A particle in a convex quadrilateral

The vertices are A(0, 0), B(5, 2), C(3, 5) and D(0, 4). Bound the lowest eigenvalue λ of the continuum −∇² with hard walls.

Bounds are rounded outwards (lower ones down, upper ones up), and mean energies are rounded up. Gaps come from the printed bounds.

Each side has a linear function d that vanishes on it, and a point's distance from it is d/|∇d|.

side | function | length | value at (2, 3) | length/distance
AB | d₁ = 5y − 2x | √29 | 11 | 29/11
BC | d₂ = 19 − 3x − 2y | √13 | 7 | 13/7
CD | d₃ = x + 12 − 3y | √10 | 5 | 2
DA | d₄ = x | 4 | 2 | 2

The area is S = 15.5, the perimeter P = 16.153, and the last column adds up to Q = 8.4935. As 3d₁ + 5d₃ + d₄ = 60, the inradius is R ≤ 60/(3√29 + 5√10 + 1) ≤ 1.821. With j = 2.4048255… the first zero of J₀, the classical inequalities for convex regions give:

name | inequality | bound
Hersch | λ ≥ (π/2R)² | 0.7440
Makai | λ ≥ (πP/4S)² | 0.6699
Faber–Krahn | λ ≥ πj²/S | 1.172
Pólya–Szegő | λ ≤ j²Q/2S | 1.585
Pólya | λ ≤ (πP/2S)² | 2.680

Next, |∇ψ|² = (1/10)(∂xψ − 3∂yψ)² + (1/10)(3∂xψ + ∂yψ)². The longest chords in these directions are (20/17)×(1, −3) (between D and (20/17, 8/17)) and (5/3)×(3, 1) (between B and (0, 1/3)). On a chord t×v, the squared derivative along v costs at least π²/t², so λ ≥ π²(289/4000 + 9/250) ≥ 1.068.

Barta's bound is the infimum of −∇²φ/φ for a positive φ. With φ = d₁ d₂^0.9 d₃^0.6 d₄^0.8 that ratio is

1.17/d₂² + 2.4/d₃² + 0.16/d₄² + 7.2/(d₁d₂) + 20.4/(d₁d₃) + 3.2/(d₁d₄) − 3.24/(d₂d₃) + 4.32/(d₂d₄) − 0.96/(d₃d₄).

Exact Bernstein coefficients on 16 triangles show it to be at least 0.883. At (2.1, 2.9), where d = (10.3, 6.9, 5.4, 2.1), it is 0.8857. This bound is below Faber–Krahn's.

Crouzeix–Raviart elements prove λ₂ ≥ 2.92, so Temple's bound is mean − variance/(2.92 − mean). The trial states are d₁d₂d₃d₄ times a polynomial. The mean energy and variance below belong to the polynomial that is best for Temple, and Rayleigh's upper bound has its own.

degree | terms | mean | variance | Temple | Rayleigh | gap/Rayleigh | time
0 | 1 | 1.451 | 0.873 | 0.856 | 1.451 | 41% | 4 ms
1 | 3 | 1.3362 | 0.1461 | 1.243 | 1.335 | 6.9% | 5 ms
2 | 6 | 1.321 | 0.0208 | 1.307 | 1.321 | 1.1% | 6 ms
4 | 15 | 1.32096 | 0.0147 | 1.3117 | 1.3197 | 0.61% | 10 ms
6 | 28 | 1.31975 | 0.0067 | 1.3155 | 1.3195 | 0.30% | 20 ms
8 | 45 | 1.3196 | 0.0042 | 1.3169 | 1.3195 | 0.20% | 30 ms

Lehmann–Goerisch with 381 quintic finite-element functions gives 1.319411 ≤ λ ≤ 1.319412. At D, with 108.4°, ψ grows as r^1.66, but these polynomials as r².